Extending a lower bound as orbitals are added: 6 electrons in 5 orbitals of aminocarbene with its C–N bond stretched to 2.60 Å

Aminocarbene (CH₃N, SMILES [CH]N), with its C–N bond stretched from 1.30 to 2.60 Å. Bond lengths in Å: N–H5 1.01. We keep 6 electrons in 5 delocalized RHF/cc-pVDZ orbitals, named by their main parts, and freeze the other 10. Filled in the mean field: 1 = σ(C–N) + σ(N–H5), 2 = σ(C–N) − σ(N–H5), 3 = p(N). Empty: 4 = σ*(C–N), 5 = σ*(N–H5).

Let a_p and b_p remove an up and a down electron from orbital p, and E_pq = a_p†a_q + b_p†b_q. Then H = Σ h_pq E_pq + ½ Σ (pq|rs) (E_pq E_rs − δ_qr E_ps) is defined by these rounded integrals, with h_pq = h_qp and (pq|rs) = (qp|rs) = (rs|pq). Any others are set to zero. That can drop small repulsion integrals, apart from their mean field, which we add to h. With that and the rounding, this H is only a model of the active space. Energies are in millihartree.
h11 = −3516, h22 = −2679, h33 = −2920, h44 = −1945, h55 = −2297, h12 = 78, h14 = 277, h15 = −402, h24 = 596, h25 = 269, h45 = −27
(11|11) = 690, (11|22) = 487, (11|33) = 575, (11|44) = 354, (11|55) = 624, (22|22) = 467, (22|33) = 468, (22|44) = 385, (22|55) = 454, (33|33) = 626, (33|44) = 344, (33|55) = 510, (44|44) = 483, (44|55) = 306, (55|55) = 657
(12|12) = 95, (13|13) = 88, (14|14) = 46, (15|15) = 112, (23|23) = 28, (24|24) = 116, (25|25) = 77, (34|34) = 15, (35|35) = 24, (45|45) = 19
(11|12) = −73, (11|14) = −60, (11|15) = 97, (11|24) = −141, (11|25) = −28, (11|45) = −17, (22|12) = 16, (22|14) = −47, (22|15) = 41, (22|24) = −91, (22|25) = −55, (22|45) = 16, (33|14) = −68, (33|15) = 107, (33|24) = −137, (33|25) = −75, (33|45) = 12, (44|12) = 49, (44|14) = −18, (44|15) = 44, (44|24) = 34, (44|25) = −36, (44|45) = 23, (55|12) = −103, (55|14) = −27, (55|15) = 38, (55|24) = −133, (55|25) = 7, (55|45) = −22
(12|14) = −35, (12|15) = 10, (12|24) = 8, (12|25) = −41, (12|45) = 19, (13|23) = 21, (13|34) = −21, (13|35) = 31, (14|15) = −28, (14|24) = 45, (14|25) = 25, (14|45) = 2, (15|24) = −21, (15|25) = −64, (15|45) = 14, (23|34) = −16, (23|35) = −2, (24|25) = 27, (24|45) = 2, (25|45) = −30, (34|35) = −3

We have numbered the empty orbitals roughly in order of falling occupation, from a preliminary diagonalization of the whole active space. We begin with orbitals 1 to 4, dropping every term of H that has another, and then bring back orbital 5. H, E₀, the operators and the sums over orbitals always refer to the orbitals kept so far.

E₀ is the lowest energy of this finite-basis H for 6 electrons with total spin 0. ⟨H⟩ is linear in the moments γ_pq = ⟨E_pq⟩ and Γ(pq|rs) = ⟨E_pq E_rs⟩ − δ_qr γ_ps, the spin-free one- and two-electron reduced density matrices (RDMs). As H is real, we can take the state to be real, with γ_pq = γ_qp and Γ(pq|rs) = Γ(rs|pq) = Γ(qp|sr). Minimizing ⟨H⟩ over all values of the moments that meet a chosen set of necessary conditions is a semidefinite program, and gives a lower bound (the variational 2-RDM method, or bootstrap).

Our operators are the excitations E_pq, the triplet excitations M_pq = √6 b_p†a_q, the singlet pairs S_pq = b_q a_p + b_p a_q, the triplet pairs T_pq = √6 a_q a_p, the hole pairs S† and T†, and c_p = √2 a_p and c†. The square roots only clear fractions. Averaging a state over all directions of its spin leaves γ and Γ unchanged, so we always do so, for trial states too. Then γ and Γ determine the averages of our operators' products. Normal ordering gives
⟨E_pq†E_rs⟩ = δ_pr γ_qs + Γ(qp|rs)
⟨M_pq†M_rs⟩ = 3δ_pr γ_qs − Γ(qp|rs) − 2Γ(qs|rp)

The N-representability conditions that we impose are:
- Sum rules, two for the number of electrons and one for the total spin: Σ γ_pp = 6, Σ_r Γ(pq|rr) = 5γ_pq and Σ_r Γ(pr|rq) = −γ_pq.
- Box bounds: 0 ≤ γ_pp ≤ 2, 0 ≤ Γ(pp|qq) ≤ 4, and any other γ is within ±1 and Γ within ±2.
- ⟨A†A⟩ ≥ 0 for each single operator A above.
- The square O†O has ⟨O†O⟩ ≥ 0 for every real combination O of the operators in a chosen basis, so that their moment matrix ⟨A†B⟩ is positive semidefinite. It has a block for each type of operator, and the constant 1 counts as type E. Complete blocks give the P (S, T), Q (S†, T†) and G (E, M) conditions. With only two holes, as at the start, Q alone would already be exact.

This H is small enough to diagonalize, so we do that first. To make a trial state, we take the main kets of the exact lowest state, and optimize and round their amplitudes. This trial state, which we don't normalize, gives an upper bound. In its kets, pq creates the singlet pair a_p†b_q† + a_q†b_p†, and pp creates a_p†b_p†.
ψ = 200|11 22 33⟩ − 45|11 33 44⟩ + 17|11 24 33⟩ + 10|12 33 44⟩ − 5|22 33 44⟩ − 3|11 22 44⟩ + 2|14 22 33⟩
Its energy is U ≈ −10781.157, and its correlation energy, counted from its first ket, is 32. The orbitals hold 1.99, 1.89, 2.00 and 0.12 electrons. By the gap we mean U minus the lower bound, and by a gain or loss a rise or fall of the lower bound. We also solve with complete blocks beforehand, and use that bound and E₀ to judge our progress and decide when to stop.

We start with the operators that come nearest to annihilating ψ, those whose ⟨A†A⟩ in ψ is under 0.2 times its average over all states with this number and spin:
Block E: E12, E13, E14, E21, E23, E31, E32, E34, E44
Block M: all but M21, M23, M24, M41, M42 and M43
Block S: S14, S24, S34, S44
Block S†: all but S22† and S44†
Block T: T14, T24, T34
Block c: c4
Block c†: c1†, c3†
The bound is then −11364.

At each step we look for single operators or small groups that would rule out the current minimizer, and shortlist them, mainly by cheap estimates that use ψ. We try each candidate by solving again, and keep the one that raises the bound most per operator. Those that we show or work through are picked afterwards: the winner, and a sample that favours large gains and violations. Choices are made before rounding, and ties or very near ties are broken arbitrarily. Gains, losses and computed bounds follow from the rounded gaps, so a very small gain or loss shows as zero. Moments, matrix entries, weights and other diagnostics are each rounded from unrounded values, so they can disagree in the last digits, or show as zero when small. Numbers are computed in floating point unless they are called proved. Proved bounds are rounded outwards, and the windows between them come from the printed numbers, as do percentages. By the minimizer we mean the optimal moments, taken near their analytic centre if they aren't unique.

In tables, O combines the new operators, and perhaps some already in the basis, so that its square has a negative average at the minimizer.

Steps 1 and 2, showing only what we keep:
step | gap | add | O | ⟨O†O⟩ | in ψ | gain
1 | 583 | S44† | S33† + S44† | −8.0 | 3.6 | 302
2 | 281.0 | S22† | S14† + S22† | −8.0 | 0.21 | 280.7

With 2 operators added, the gap is 0.325. We stop here, and accept this gap against the 0.004 that complete blocks would leave. We try removing each operator in turn, and drop 18 that add little. We keep these, with a gap of 0.327:
Complete blocks: S†
Block E: E12, E14, E44
Block M: M12, M13, M14, M22, M31, M32, M34, M44

The sum-of-squares certificate for the conditions that we chose, rounded to rational numbers and verified in exact arithmetic, proves E₀ ≥ −10781.484.

With the trial state, we have proved −10781.484 ≤ E₀ ≤ −10781.156, a window of 0.328, or 1.0% of ψ's correlation energy. Our earlier diagonalization gave E₀ ≈ −10781.160, so the lower bound is off by 0.324 and the upper by 0.004.

Now bring back orbital 5, σ*(N–H5). That can lower E₀, so the last lower bound need not hold.

As before, we first diagonalize H, solve with complete blocks, and make a trial state:
ψ = 200|11 22 33⟩ − 43|11 33 44⟩ + 16|11 24 33⟩ + 10|12 33 44⟩ − 10|22 33 55⟩ − 9|11 33 55⟩ − 7|12 33 55⟩ − 5|11 33 45⟩ − 5|22 33 44⟩ − 4|14 25 33⟩ + 4|33 44 55⟩ − 3|11 22 44⟩ − 3|11 22 55⟩ + 3|14 22 33⟩ + 3|22 33 45⟩ − |14 33 55⟩ + |15 24 33⟩ + |25 33 44⟩
Its energy is U ≈ −10799.620, and its correlation energy, counted from its first ket, is 51. The orbitals hold 1.98, 1.89, 2.00, 0.11 and 0.02 electrons.

With the basis that we have, the bound is −15392.

The dual solution is a certificate: it writes ⟨H⟩ as the bound plus nonnegative terms, such as weighted squares. A term's slack is its value in ψ, so the slacks add up to the gap and show where the bound, or ψ, falls short. In a tight certificate, an operator's square can therefore have a large weight only if the operator nearly annihilates ψ. A certificate's split into squares isn't unique, so squares that we quote in different places can come from different splits.

No operator in the basis acts on the new orbital yet. So for as long as box bounds account for over 30% of the gap, we try whole classes of operators that do, and keep the class that gains most per operator if it closes at least a fifth of the gap. The gap is 4592.
Slack in each block or other part of the certificate, leaving out any that rounds to zero: box bounds 4453, single operators 6, E 3, M 6, S† 124.
Terms with most slack, taking at most one from each block: 394(1 + γ24) has 439; 128(2 − Γ(15|25)) has 247; 117(2 + Γ(25|55)) has 234.
The off-diagonal moments that lower the minimizer's energy most, relative to ψ, are γ24 = −1 (0.12 in ψ; coefficient 1192 in ⟨H⟩, counting every term with this moment), Γ(15|33) = −2 (0.01 in ψ; coefficient 214 in ⟨H⟩), Γ(11|15) = −2 (0.00 in ψ; coefficient 194 in ⟨H⟩) and Γ(24|55) = 1.29 (0.00 in ψ; coefficient −266 in ⟨H⟩).
add | gain
E15, E25, E35, E45 | 1002
E15, E25, E35, E45, E51, E52, E53, E54, E55 | 2956
E51, E52, E53, E54 | 640
M15, M25, M35, M45 | 2281
M15, M25, M35, M45, M51, M52, M53, M54, M55 | 3741
M51, M52, M53, M54 | 1306
S15, S25, S35, S45, S55 | 1011
S15†, S25†, S35†, S45†, S55† | 3521
T15, T25, T35, T45 | 16
T15†, T25†, T35†, T45† | 28
We keep S15†, S25†, S35†, S45† and S55†.

The gap is 1071.
Slack by part: box bounds 806, single operators 6, E 1, M 3, S† 255.
Terms with most slack: 92(2 − Γ(15|24)) has 179; 80(2 + Γ(12|45)) has 160; the square of S25† − 0.89 S45† − 0.34 S12† − 0.27 S15† + … with weight 70 has 142.
Off the diagonal, the energy is lowered most by γ25 = −0.63 (0.00 in ψ; coefficient 538 in ⟨H⟩), Γ(25|33) = 1.43 (−0.01 in ψ; coefficient −150 in ⟨H⟩) and Γ(12|25) = 2 (0.00 in ψ; coefficient −82 in ⟨H⟩).
add | gain
E15, E25, E35, E45 | 402
E15, E25, E35, E45, E51, E52, E53, E54, E55 | 817
E51, E52, E53, E54 | 521
M15, M25, M35, M45 | 564
M15, M25, M35, M45, M51, M52, M53, M54, M55 | 817
M51, M52, M53, M54 | 321
S15, S25, S35, S45, S55 | 98
T15, T25, T35, T45 | 8
T15†, T25†, T35†, T45† | 1
We keep M15, M25, M35 and M45.

The gap is 507.
Terms with most slack: 83(2 − Γ(15|24)) has 161; 52(2 − Γ(15|42)) has 105; the square of S25† − 0.55 S45† + 0.47 S11† − 0.35 S12† + … with weight 61 has 73.
Off the diagonal, the energy is lowered most by Γ(24|33) = 0.90 (0.23 in ψ; coefficient −274 in ⟨H⟩), γ14 = −0.26 (0.02 in ψ; coefficient 554 in ⟨H⟩), Γ(14|25) = −2 (−0.08 in ψ; coefficient 50 in ⟨H⟩) and γ24 = 0.04 (0.12 in ψ; coefficient 1192 in ⟨H⟩).
add | gain
E15, E25, E35, E45 | 72
E15, E25, E35, E45, E51, E52, E53, E54, E55 | 422
E51, E52, E53, E54 | 303
M51, M52, M53, M54 | 215
M51, M52, M53, M54, M55 | 253
S15, S25, S35, S45, S55 | 48
T15, T25, T35, T45 | 32
T15†, T25†, T35†, T45† | 10
We keep E51, E52, E53 and E54.

If a square averages to −v at the minimizer, forcing it up to zero should raise the bound by about kv²/2, where k is its stiffness. A new operator often gains more than that, since it allows other squares too. One extra solve gives the stiffness of every square: 1/k = gᵀ(∇²Φ)⁻¹g, where g is the gradient of that average with respect to the independent moments, and Φ = −μ Σ log det is the interior-point solver's barrier, summed over the blocks and scalar inequalities, at the central path's point with μ = gap/200.

Step 1. The gap is 204.2. We try 32 candidates, and show 6.
Terms with most slack: the square of S25† − 0.52 S45† + 0.33 S12† − 0.21 S14† + … with weight 89 has 77; the square of E14 + 0.53 E52 − 0.45 E12 − 0.15 E54 + … with weight 87 has 41.
add | lowest eigenvector of the enlarged matrix | eigenvalue −v | eigenvector's square in ψ | k | kv²/2 | gain
E15 | 0.7 E15 − 0.5 E44 − 0.3 E12 − 0.3 E52 + … | −0.59 | 0.20 | 110 | 19 | 32.9
E15, E24, E33 | 0.5 E24 − 0.4 E15 + 0.4 E44 − 0.4 E33 + … | −1.7 | 0.67 | 45 | 65 | 64.1
E45 | 0.7 E45 + 0.6 E54 − 0.3 E52 + 0.2 E44 + … | −0.84 | 0.23 | 31 | 11 | 12.7
M54 | 0.7 M45 − 0.6 M54 − 0.3 M25 − 0.2 M14 + … | −1.9 | 0.19 | 4.2 | 7.6 | 13.0
M55 | 0.7 M55 + 0.6 M45 − 0.3 M14 − 0.2 M15 + … | −1.3 | 0.02 | 24 | 20 | 30.3
T23†, T34† | 0.7 T23† + 0.7 T34† | −1.3 | <0.01 | 62 | 52 | 42.7
We keep E15, which moves an electron from σ*(N–H5) to σ(C–N) + σ(N–H5). Since E15 puts an electron into the nearly full σ(C–N) + σ(N–H5), it nearly annihilates ψ, and its square averages to only 0.010 there. The new certificate has E15 in the square of E15 − 0.28 E52 − 0.19 E44 − 0.11 E14 + …, with weight 165, and its cross terms with E15 supply −37 of the coefficient −54 of γ45 in ⟨H⟩.

Step 2. The gap is 171.3. We try 32 candidates, and show 7.
Slack by part: single operators 2, E 47, M 9, S† 113.
add | eigenvector | −v | in ψ | k | kv²/2 | gain
E42 | 0.8 E15 − 0.4 E42 − 0.3 E44 − 0.2 E54 + … | −0.31 | 0.36 | 290 | 14 | 29.1
M41 | 0.9 M25 + 0.3 M41 + 0.2 M44 − 0.1 M14 + … | −0.29 | 0.43 | 160 | 6.7 | 11.5
M42 | 0.8 M25 + 0.3 M44 − 0.3 M45 − 0.2 M42 + … | −0.14 | 0.18 | 410 | 4.0 | 7.1
M43 | 0.7 M35 + 0.7 M13 − 0.3 M43 + 0.2 M32 + … | −0.21 | 0.52 | 81 | 1.8 | 2.4
M54, M55 | 0.7 M55 + 0.5 M54 + 0.4 M45 − 0.2 M44 + … | −3.2 | 0.12 | 2.7 | 14 | 26.0
M55 | 0.7 M55 + 0.7 M45 + 0.2 M25 − 0.1 M14 + … | −1.7 | 0.03 | 19 | 27 | 20.1
S25, S45 | 0.7 S25 − 0.7 S45 | −0.34 | 0.008 | 490 | 28 | 26.2
We keep E42, which moves an electron from σ(C–N) − σ(N–H5) to σ*(C–N). The new certificate has E42 in the square of E15 − 0.22 E12 − 0.2 E42 − 0.12 E52 + …, with weight 208, and its cross terms with E42 supply 10 of the coefficient 54 of Γ(24|52) in ⟨H⟩.

Step 3. The gap is 142.2. We try 29 candidates, and show 8.
Terms with most slack: the square of S25† − 0.5 S45† − 0.46 S14† + 0.31 S11† + … with weight 79 has 62; the square of E15 − 0.19 E42 − 0.16 E44 − 0.13 E52 + … with weight 220 has 15.
(a) The minimizer has Γ(33|45) = −0.58 (0.02 in ψ; coefficient 24 in ⟨H⟩) and γ33 = 1.56 (2.00 in ψ). For A = M35, B = M13, C = M34 and D = M23,
⟨A†A⟩ = 3γ55 − 2Γ(33|55) − Γ(35|53) = 0.176
⟨A†B⟩ = −3Γ(13|53) = −0.008, ⟨B†B⟩ = 3γ33 − 2Γ(11|33) − Γ(13|31) = 0.06
⟨A†C⟩ = 3γ45 − 2Γ(33|45) − Γ(34|53) = 0.247, ⟨B†C⟩ = −3Γ(13|43) = −0.027, ⟨C†C⟩ = 3γ44 − 2Γ(33|44) − Γ(34|43) = 0.41
⟨A†D⟩ = −3Γ(23|53) = 0.219, ⟨B†D⟩ = −2Γ(12|33) − Γ(13|32) = −0.15, ⟨C†D⟩ = −3Γ(23|43) = 0.04, ⟨D†D⟩ = 3γ33 − 2Γ(22|33) − Γ(23|32) = 0.74
So O = A − 0.7B − 0.6C − 0.4D has ⟨O†O⟩ = −0.076, against 0.11 in ψ.
Adding M23 would give the enlarged matrix the lowest eigenvalue −0.053, whose eigenvector's square has stiffness 130, which suggests a gain of 0.2. It gains 0.9.
(b) The minimizer has Γ(25|54) = 0.81 (0.00 in ψ; coefficient −60 in ⟨H⟩), γ55 = 0.08, Γ(25|52) = −0.08, Γ(25|55) = 0.09, Γ(45|54) = −0.01, Γ(45|55) = 0.45 and Γ(55|55) = 0.08. For O = E45 − 0.9 E25 − 0.4 E55,
⟨O†O⟩ = [γ55 + Γ(45|54)] + 0.81[γ55 + Γ(25|52)] + 0.16[γ55 + Γ(55|55)] − 1.8Γ(25|54) − 0.8Γ(45|55) + 0.72Γ(25|55) = 0.07 + 0.00 + 0.03 − 1.46 − 0.36 + 0.06 = −1.66, against 0.03 in ψ.
Adding E25, E45 and E55 would give eigenvalue −1.1 and stiffness 49, so we expect 30. They gain 88.9, and separately they gain 21.2, 9.2 and 10.1.
Gains from other candidates: E25 → 21.2; E55 → 10.1; M33 → 18.1; M52 → 5.6; M55 → 22.3; S25 and S45 → 31.9.
We keep E25, E45 and E55. The new certificate has E55 in the square of E25 − 0.91 E12 + 0.49 E55 − 0.16 E54 + …, with weight 101, and its cross terms with E55 supply −16 of the coefficient −54 of γ45 in ⟨H⟩.

Step 4. The gap is 53.3. We try 27 candidates.
Slack by part: single operators 1, E 20, M 5, S† 27.
Terms with most slack: the square of E15 − 0.89 E25 − 0.59 E14 − 0.36 E44 + … with weight 86 has 16; the square of S25† + 0.66 S11† − 0.56 S15† + 0.47 S22† + … with weight 28 has 13; the square of M45 + 0.59 M25 − 0.36 M22 − 0.06 M14 + … with weight 68 has 5.
As a check, we then solve for each operator not yet in block E, with these gains: the constant → 0.7; E11 → 0.6; E13 → 0.0; E21 → 0.8; E22 → 1.9; E23 → 0.0; E24 → 31.1; E31 → 0.0; E32 → 0.0; E33 → 2.2; E34 → 0.0; E35 → 0.0; E41 → 3.8; E43 → 0.0.
And for each not yet in block M: M11 → 0.7; M21 → 0.3; M23 → 0.0; M24 → 13.7; M33 → 2.3; M41 → 0.1; M42 → 0.3; M43 → 0.0; M51 → 0.0; M52 → 0.1; M53 → 0.3; M54 → 0.7; M55 → 2.7.
The best of these is also the best of our candidates. We keep E24, which moves an electron from σ*(C–N) to σ(C–N) − σ(N–H5). To see why E24 and E42 go together, note that E24|11 33 44⟩ = E42|11 22 33⟩. These kets have amplitudes −43 and 200 in ψ, so they cancel in E24 + 0.21 E42. Its square averages to 0.033 in ψ, against 0.12 for E24 alone. The new certificate has E24 in the square of E12 + 0.81 E24 − 0.62 E15 + 0.54 E44 + 0.24 E42 + …, with weight 69, and its cross terms with E24 supply 61 of the coefficient 68 of Γ(24|44) in ⟨H⟩.

Step 5. The gap is 22.24. We try 25 candidates, and show 13.
Terms with most slack: the square of E25 − 0.7 E15 + 0.63 E14 + 0.43 E24 + … with weight 114 has 7; the square of S11† − 0.74 S12† + 0.42 S33† + 0.36 S22† + … with weight 99 has 3.9; the square of M45 + 0.45 M12 + 0.31 M25 − 0.07 M44 + … with weight 76 has 3.0.
(a) The minimizer has γ22 = 1.856 (1.886 in ψ) and Γ(11|24) = 0.27 (0.23 in ψ; coefficient −282 in ⟨H⟩). For A = M12, B = M14 and C = M21,
⟨A†A⟩ = 3γ22 − 2Γ(11|22) − Γ(12|21) = 0.020
⟨A†B⟩ = 3γ24 − 2Γ(11|24) − Γ(12|41) = −0.025, ⟨B†B⟩ = 3γ44 − 2Γ(11|44) − Γ(14|41) = 0.07
⟨A†C⟩ = −3Γ(12|12) = −0.097, ⟨B†C⟩ = −3Γ(12|14) = −0.04, ⟨C†C⟩ = 3γ11 − 2Γ(11|22) − Γ(12|21) = 0.34
So O = A + 0.4B + 0.3C has ⟨O†O⟩ = −0.026, against 0.027 in ψ.
Adding M21 would give eigenvalue −0.049 and stiffness 580, so we expect 0.70. It gains 1.17.
(b) The minimizer has Γ(14|25) = −0.21 (−0.08 in ψ; coefficient 50 in ⟨H⟩) and Γ(25|55) = −0.028 (0.001 in ψ; coefficient 14 in ⟨H⟩). For A = E25, B = E55, C = E41 and D = E51,
⟨A†A⟩ = γ55 + Γ(25|52) = 0.0321
⟨A†B⟩ = Γ(25|55) = −0.028, ⟨B†B⟩ = γ55 + Γ(55|55) = 0.090
⟨A†C⟩ = Γ(14|25) = −0.205, ⟨B†C⟩ = Γ(14|55) = 0.00, ⟨C†C⟩ = γ11 + Γ(14|41) = 1.79
⟨A†D⟩ = Γ(15|25) = 0.126, ⟨B†D⟩ = γ15 + Γ(15|55) = 0.02, ⟨C†D⟩ = Γ(14|51) = −0.06, ⟨D†D⟩ = γ11 + Γ(15|51) = 1.96
So O = A + 0.3B + 0.1C − 0.06D has ⟨O†O⟩ = −0.0078, against 0.016 in ψ.
Adding E41 would give eigenvalue −0.033 and stiffness 3800, so we expect 2.1. It gains 4.44.
Gains from other candidates: E11 and E41 → 7.64; E22 → 2.28; E22, E33 and E41 → 8.87; E33 → 2.84; E33 and E41 → 7.86; E35 → 0.04; M24 and M42 → 1.27; M33 → 1.62; M52 → 0.25; M55 → 1.58; T14† and T15† → 2.10.
We keep E41, which moves an electron from σ(C–N) + σ(N–H5) to σ*(C–N). Note that E25|14 25 33⟩ = 2 E41|11 22 33⟩ and E25|15 24 33⟩ = −E41|11 22 33⟩. In ψ, |14 25 33⟩, |15 24 33⟩ and |11 22 33⟩ have amplitudes −4, 1 and 200, so they cancel in E25 + 0.045 E41. Its square averages to 0.0080 in ψ, against 0.012 for E25 alone.

Step 6. The gap is 17.80. We try 25 candidates, and show 8.
(a) The minimizer has Γ(44|55) = 0.06 (0.01 in ψ). For A = M45, B = M25 and C = M24,
⟨A†A⟩ = 3γ55 − 2Γ(44|55) − Γ(45|54) = 0.020
⟨A†B⟩ = −2Γ(24|55) − Γ(25|54) = −0.036, ⟨B†B⟩ = 3γ55 − 2Γ(22|55) − Γ(25|52) = 0.096
⟨A†C⟩ = −3Γ(24|54) = 0.060, ⟨B†C⟩ = 3γ45 − 2Γ(22|45) − Γ(24|52) = 0.032, ⟨C†C⟩ = 3γ44 − 2Γ(22|44) − Γ(24|42) = 0.33
So O = A + 0.4B − 0.2C has ⟨O†O⟩ = −0.0094, against 0.054 in ψ.
Adding M24 would give eigenvalue −0.065 and stiffness 210, so we expect 0.44. It gains 0.93.
(b) The minimizer has Γ(24|42) = −0.06 (0.00 in ψ; coefficient 116 in ⟨H⟩) and Γ(24|44) = −0.10 (−0.03 in ψ; coefficient 68 in ⟨H⟩). For A = E24, B = E44, C = E42 and D = E33,
⟨A†A⟩ = γ44 + Γ(24|42) = 0.1592
⟨A†B⟩ = Γ(24|44) = −0.096, ⟨B†B⟩ = γ44 + Γ(44|44) = 0.322
⟨A†C⟩ = Γ(24|24) = −0.404, ⟨B†C⟩ = γ24 + Γ(24|44) = 0.033, ⟨C†C⟩ = γ22 + Γ(24|42) = 1.80
⟨A†D⟩ = Γ(24|33) = 0.275, ⟨B†D⟩ = Γ(33|44) = 0.341, ⟨C†D⟩ = Γ(24|33) = 0.27, ⟨D†D⟩ = γ33 + Γ(33|33) = 3.77
So O = A + 0.4B + 0.24C − 0.13D has ⟨O†O⟩ = −0.010, against 0.027 in ψ.
Adding E33 would give eigenvalue −0.048 and stiffness 1500, so we expect 1.7. It gains 3.42.
Gains from other candidates: the constant → 3.06; E11 → 3.20; E35 → 0.32; M11 → 0.82; M55 → 1.04; S24 and S44 → 0.18.
We keep E33, which counts the electrons in p(N).

Step 7. The gap is 14.38. We try 23 candidates, and show 7.
Terms with most slack: the square of E25 − 0.74 E15 + 0.36 E55 − 0.31 E12 + … with weight 166 has 3.1; the square of S11† − 0.71 S12† + 0.54 S33† − 0.39 S24† + … with weight 80 has 2.9; the square of M45 + 0.55 M12 + 0.21 M25 − 0.07 M44 + … with weight 47 has 2.0.
add | eigenvector | −v | in ψ | k | kv²/2 | gain
E11 | 0.6 E25 − 0.4 E45 + 0.4 E11 − 0.4 E33 + … | −0.031 | 0.0093 | 820 | 0.39 | 1.90
M11 | 0.7 M45 − 0.5 M11 + 0.4 M12 − 0.2 M22 + … | −0.015 | 0.019 | 5000 | 0.56 | 0.90
M33, M55 | 0.6 M55 − 0.5 M12 − 0.4 M33 + 0.4 M15 + … | −0.060 | 0.012 | 340 | 0.61 | 2.33
M51 | 0.7 M25 − 0.6 M15 − 0.3 M14 + 0.08 M51 + … | −0.026 | 0.030 | 430 | 0.15 | 0.60
M55 | 0.8 M55 − 0.5 M12 + 0.3 M15 + 0.2 M22 + … | −0.038 | 0.014 | 560 | 0.40 | 0.76
T14†, T15†, T25† | 0.9 T15† − 0.5 T14† − 0.2 T25† | −0.040 | 0.0012 | 1900 | 1.5 | 2.36
T15†, T25† | T15† − 0.3 T25† | −0.025 | 0.0032 | 3100 | 1.0 | 1.50
We keep E11, which counts the electrons in σ(C–N) + σ(N–H5).

Step 8. The gap is 12.48. We try 22 candidates, and show 7.
Slack by part: single operators 1.1, E 4.5, M 2.1, S† 4.8.
add | eigenvector | −v | in ψ | k | kv²/2 | gain
1 | 0.4 E45 − 0.4 E55 + 0.4 E15 + 0.6 + … | −0.0069 | 0.0044 | 21000 | 0.50 | 1.90
E22 | 0.5 E11 − 0.5 E45 − 0.4 E22 − 0.4 E15 + … | −0.026 | 0.013 | 1500 | 0.51 | 1.90
M21 | 0.7 M12 − 0.4 M45 + 0.3 M22 + 0.3 M21 + … | −0.019 | 0.024 | 800 | 0.14 | 0.29
M24, M51, M52 | 0.6 M15 − 0.6 M25 + 0.3 M22 + 0.2 M24 + … | −0.069 | 0.010 | 430 | 1.0 | 2.65
M33 | 0.5 M44 + 0.5 M33 + 0.5 M12 − 0.4 M15 + … | −0.032 | 0.010 | 1400 | 0.72 | 1.36
M55 | 0.8 M55 − 0.4 M12 + 0.4 M15 + 0.2 M45 + … | −0.038 | 0.012 | 440 | 0.32 | 0.75
T15†, T25† | T15† − 0.2 T25† | −0.018 | 0.0032 | 5100 | 0.83 | 1.19
We keep the constant.

Steps 9 to 12, showing only what we keep:
step | gap | add | O | ⟨O†O⟩ | in ψ | gain
9 | 10.58 | M33 | M45 + 0.8 M12 + 0.8 M33 + 0.6 M44 | −0.072 | 0.049 | 1.91
10 | 8.67 | M21 | M12 + 0.6 M22 + 0.6 M33 + 0.6 M44 + 0.4 M21 | −0.047 | 0.015 | 1.41
11 | 7.26 | E21 | E25 − 0.3 E21 − 0.2 E24 + 0.06 E52 − 0.03 E51 | −0.0037 | 0.013 | 1.04
12 | 6.22 | M24, M51, M52 | M15 − 0.8 M25 + 0.5 M22 + 0.3 M24 − 0.1 M51 + 0.1 M52 | −0.071 | 0.020 | 1.30

With 29 operators added, the gap is 4.92. We stop here to keep the program small. We try removing each operator in turn, and drop E53, M13 and M31, which add little. The gap is then 4.93.

The sum-of-squares certificate for the conditions that we chose, rounded to rational numbers and verified in exact arithmetic, proves E₀ ≥ −10804.56. These are some of its main squares:
weight | operator | slack
326 | E15 − 0.46 E25 − 0.16 E14 + 0.14 E12 + … | 0.35
140 | E12 − 0.98 E55 − 0.75 E11 + 1.64 + … | 0.60
118 | E25 + 0.44 E24 + 0.36 E14 − 0.31 E45 + … | 0.63
88 | S11† − 0.37 S14† + 0.37 S22† + 0.35 S15† + … | 0.56
46 | S22† − 0.5 S24† − 0.34 S14† + 0.19 S15† + … | 0.28
Since E25 takes an electron from the nearly empty σ*(N–H5), it nearly annihilates ψ, and its square averages to only 0.012 there.

With the trial state, we have proved −10804.56 ≤ E₀ ≤ −10799.61, a window of 4.95, or 10% of ψ's correlation energy. Our earlier diagonalization gave E₀ ≈ −10799.87, so the lower bound is off by 4.69 and the upper by 0.26.

Here is a summary, with the gaps that complete blocks would leave, alone and with the T1 and T2 conditions (⟨O†O + OO†⟩ ≥ 0 for every cubic O):
orbitals | operators kept | gap | with P, Q and G | with T1 and T2 too
4 | 21 | 0.327 | 0.004 | 0.004
5 | 47 | 4.93 | 1.991 | 0.252